Can one electron bind four equal nuclei as a rectangle, in a π state? Bounding the critical charge with a few certificates

An electron moves around these fixed nuclei, whose positions in bohr are R times these (x, y, z):
  1: charge 1 at (0.7, 0.5, 0)
  2: charge 1 at (0.7, −0.5, 0)
  3: charge 1 at (−0.7, 0.5, 0)
  4: charge 1 at (−0.7, −0.5, 0)
E(R) is the lowest level that is odd in z. In atomic units, without the constant repulsion between the nuclei, H = −∇²/2 + V, where V is the sum over the nuclei of −(charge)/(distance from the nucleus). The lowest such state is χ = z times a positive function, as it has no nodes beyond those that its symmetry forces. Since ∇²χ = 0, ∇²(χf) = χΔf, where Δf = ∇²f + 2∇χ·∇f/χ.

The nuclei repel with an energy C/R, where C, the sum of their inverse distances at R = 1, is just over 4.591. If every nucleus has charge Z ≤ 2 instead, and all distances are divided by Z, the total energy is Z²(E(R) + ZC/R). An atom and bare nuclei far apart have −Z²/8 in this symmetry. So the shape is bound only if
  ZC < −R(E(R) + 1/8).
Variational calculations with many Gaussians find the right side largest near R = 7.4, where E ≈ −0.4608 makes it 2.485 (computed). So the condition can be met up to about Z = 0.541. The task is to prove, without a basis set, that the right side is at most K = 2.56 for every R up to 30.

A few values of R are enough. With lengths in units of R, R²H is the kinetic energy plus R times a fixed potential, so R²E(R) is a minimum of linear functions of R. It is therefore concave, and lies above its chords. It is 0 at R = 0. The claim is that it lies above the parabola −R²/8 − KR. If a proved bound E ≥ e puts it above by a margin
  m = R²(1/8 + e) + KR,
call √(8m) that point's radius. The chord between two points R₁ < R₂ stays above the parabola if R₂ − R₁ is at most the sum of their radii, since the tangent from each point touches the parabola one radius away. So it is enough to cover the range from 0 to 30 with intervals of these radii, the last of them centred at 30 or beyond.

The local energy of φ = χ exp(−S) is
  W = Hφ/φ = V + ΔS/2 − |∇S|²/2.
For any state ψ of this symmetry, integration by parts gives ⟨ψ|H − W|ψ⟩ = ∫|∇ψ − ψ∇φ/φ|²/2 ≥ 0, so E ≥ inf W (Barta's inequality). Here S must be finite inside the region. It may have cusps, but no kink across a surface, which would add a delta function to W. “Proved” means that W ≥ the bound was verified for all configurations by interval arithmetic on boxes, with 1/r as a coordinate far away, and with each pole bounded through its coefficient. Proved bounds on E, and their radii, are rounded down.

Terms that are alike share a coefficient, and are written as sums:
  Σ is over all the nuclei
  Σ_K is over the pairs (1, 2) and (3, 4), 1.0R apart
  Σ_L is over the pairs (1, 3) and (2, 4), 1.4R apart
  Σ_M is over the pairs (1, 4) and (2, 3), 1.7R apart
Inside a sum, a is the electron's distance from the first nucleus and b from the second. So |∇a| = 1 and Δa = 4/a, and c = ∇a·∇b is the cosine of the angle between the directions to the two nuclei. Also r² = x² + y² + z².

Each new term in S comes from a scan of simple ones, with constants sized from the charges and the variational calculation at that R. Every candidate in turn is added, with all the coefficients roughly optimized, and one is picked by how much of the gap to the computed E it closes, with a penalty for its length. The other candidates shown are sampled afterwards, favouring those that gain, but leaving out any that beat it or nearly tie.

Round 1. Try R = 2. There E ≈ −1.08 (computed), which would allow a radius of 3.2. With only the term Σ(a), S loses too much of the margin. Try about 16 candidates for another term, including these:
  term | best bound | radius
  ln(Σ(1/(5 + a))) | −1.162 | 2.8
  ln(Σ(1/(10 + a)⁴)) | −1.123 | 3.0
  ln(Σ(exp(−0.4a))) | −1.097 | 3.1
Keep ln(Σ(exp(−0.4a))).
With S = 0.09 Σ(a) − 2.3 ln(Σ(exp(−0.4a))), E ≥ −1.1 is proved.
So m = 2²(1/8 − 1.1) + 2.56×2 ≈ 1.22, and the radius is at least 3.1, which reaches from 0 to 5.1. The intervals now reach R = 5.1.

Round 2. Step beyond the intervals by about the last radius, and try R = 8. There E ≈ −0.4353 (computed), which would allow a radius of 2.2. The terms so far give at best −0.4604 (computed), which loses too much of the margin. Try about 120 candidates for another term, including these:
  term | best bound | radius
  ln(Σ(exp(−0.6a))) | −0.4486 | none
  Σ_K(ln(50 + ab)) | −0.4598 | none
  ln(Σ(1/(20 + a)²)) | −0.4525 | none
  Σ_M(ln(a² + b²)) | −0.4604 | none
Keep ln(Σ(exp(−0.6a))). That is still too low, so try about 120 candidates for another term, including these:
  term | best bound | radius
  Σ_L((a − b)²) | −0.4464 | none
  Σ_L((a − b)⁴) | −0.4448 | 0.32
  Σ_L(ab/(10 + a + b)) | −0.4470 | none
Keep Σ_L((a − b)⁴). That is still too low, so try about 100 candidates for another term, including these:
  term | best bound | radius
  ln(Σ(1/(20 + a)²)) | −0.4433 | 0.93
  Σ_K(1/(a + b)) | −0.4433 | 0.93
  Σ(√(50 + a²)) | −0.4418 | 1.3
Keep Σ(√(50 + a²)). That is still too low, so try about 90 candidates for another term, including these:
  term | best bound | radius
  Σ_L(ln(5 + (a − b)²)) | −0.4411 | 1.4
  Σ_L(ln(50 + (a − b)²)) | −0.4418 | 1.3
  Σ_M(ln(50 + ab)) | −0.4415 | 1.3
  Σ_K(1/(a² + b²)) | −0.4417 | 1.3
Keep Σ_L(ln(5 + (a − b)²)). That is still too low, so try about 90 candidates for another term, including these:
  term | best bound | radius
  Σ_M((a − b)⁴) | −0.4404 | 1.5
  √(50 + r²) | −0.4402 | 1.6
  Σ_M(1/(50 + ab)) | −0.4410 | 1.4
  Σ_L((a − b)²) | −0.4409 | 1.4
Keep √(50 + r²).
With S = −0.026 Σ(a) − 2.09 ln(Σ(exp(−0.4a))) + 0.5 ln(Σ(exp(−0.6a))) − 0.000006 Σ_L((a − b)⁴) + 0.086 Σ(√(50 + a²)) − 0.01 Σ_L(ln(5 + (a − b)²)) + 0.07√(50 + r²), E ≥ −0.4405 is proved.
So m = 8²(1/8 − 0.4405) + 2.56×8 ≈ 0.288, and the radius is at least 1.5, which reaches from 6.5 to 9.5. That leaves a hole between 5.1 and 6.5.

Round 3. Try R = 6, inside the hole. There E ≈ −0.5362 (computed), which would allow a radius of 2.1.
With S = −0.0025 Σ(a) − 2.26 ln(Σ(exp(−0.4a))) + 0.5 ln(Σ(exp(−0.6a))) − 0.00001 Σ_L((a − b)⁴) + 0.08 Σ(√(50 + a²)) − 0.007 Σ_L(ln(5 + (a − b)²)) + 0.05√(50 + r²), E ≥ −0.5414 is proved.
So m = 6²(1/8 − 0.5414) + 2.56×6 ≈ 0.370, and the radius is at least 1.7, which reaches from 4.3 to 7.7. The intervals now reach R = 9.5.

Round 4. Step beyond the intervals by about the last radius, and try R = 11. There E ≈ −0.3457 (computed), which would allow a radius of 3.4. The terms so far give at best −0.3550 (computed), which loses too much of the margin. Try about 90 candidates for another term, including these:
  term | best bound | radius
  Σ_M(ln(20 + ab)) | −0.3549 | 1.7
  Σ_K((a − b)²) | −0.3541 | 1.9
  Σ_M((a − b)⁴) | −0.3528 | 2.2
  Σ_M(ln(a + b)) | −0.3539 | 1.9
Keep Σ_M((a − b)⁴). That is still too low, so try about 80 candidates for another term, including these:
  term | best bound | radius
  √(5 + r²) | −0.3511 | 2.5
  Σ_L((a − b)²) | −0.3494 | 2.8
  x²/(20 + r²)² | −0.3527 | 2.2
  ln(Σ(1/(2 + a))) | −0.3524 | 2.3
Keep Σ_L((a − b)²).
With S = 0.08 Σ(a) − 1.23 ln(Σ(exp(−0.4a))) + 0.3 ln(Σ(exp(−0.6a))) + 0.000005 Σ_L((a − b)⁴) + 0.02 Σ(√(50 + a²)) − 0.004 Σ_L(ln(5 + (a − b)²)) − 0.04√(50 + r²) − 0.000005 Σ_M((a − b)⁴) − 0.0017 Σ_L((a − b)²), E ≥ −0.35 is proved.
So m = 11²(1/8 − 0.35) + 2.56×11 ≈ 0.935, and the radius is at least 2.7, which reaches from 8.3 to 13.7. The intervals now reach R = 13.7.

Round 5. Step beyond the intervals by about the last radius, and try R = 16. There E ≈ −0.2706 (computed), which would allow a radius of 5.4.
With S = 0.055 Σ(a) − 1.34 ln(Σ(exp(−0.4a))) + 0.3 ln(Σ(exp(−0.6a))) + 0.0000014 Σ_L((a − b)⁴) + 0.01 Σ(√(50 + a²)) + 0.01 Σ_L(ln(5 + (a − b)²)) − 0.02√(50 + r²) − 0.0000014 Σ_M((a − b)⁴) − 0.0009 Σ_L((a − b)²), E ≥ −0.2743 is proved.
So m = 16²(1/8 − 0.2743) + 2.56×16 ≈ 2.74, and the radius is at least 4.6, which reaches from 11.4 to 20.6. The intervals now reach R = 20.6.

Round 6. Step beyond the intervals by about the last radius, and try R = 25. There E ≈ −0.2167 (computed), which would allow a radius of 7.3.
With S = 0.023 Σ(a) − 1.97 ln(Σ(exp(−0.4a))) + 0.6 ln(Σ(exp(−0.6a))) + 0.0000002 Σ_L((a − b)⁴) + 0.008 Σ(√(50 + a²)) + 0.01 Σ_L(ln(5 + (a − b)²)) − 0.003√(50 + r²) − 0.0000002 Σ_M((a − b)⁴) − 0.0003 Σ_L((a − b)²), E ≥ −0.2187 is proved.
So m = 25²(1/8 − 0.2187) + 2.56×25 ≈ 5.44, and the radius is at least 6.5, which reaches from 18.5 to 31.5. The intervals now reach R = 31.5.

Round 7. The end of the range needs a certificate of its own, so try R = 30. There E ≈ −0.2014 (computed), which would allow a radius of 8.0.
With S = 0.019 Σ(a) − 1.407 ln(Σ(exp(−0.4a))) + 0.2 ln(Σ(exp(−0.6a))) + 0.00000009 Σ_L((a − b)⁴) + 0.005 Σ(√(50 + a²)) + 0.01 Σ_L(ln(5 + (a − b)²)) − 0.002√(50 + r²) − 0.00000009 Σ_M((a − b)⁴) − 0.0002 Σ_L((a − b)²), E ≥ −0.2028 is proved.
So m = 30²(1/8 − 0.2028) + 2.56×30 ≈ 6.78, and the radius is at least 7.3, which reaches from 22.7 to 37.3. The intervals now reach R = 37.3.

These 7 certificates prove E(R) ≥ −1/8 − 2.56/R for all R ≤ 30. So at none of those sizes can one electron bind this shape if 0.558 ≤ Z ≤ 2, where the lower end is just over K/C. In particular, H₄³⁺ is not bound in this shape and state at any of these sizes.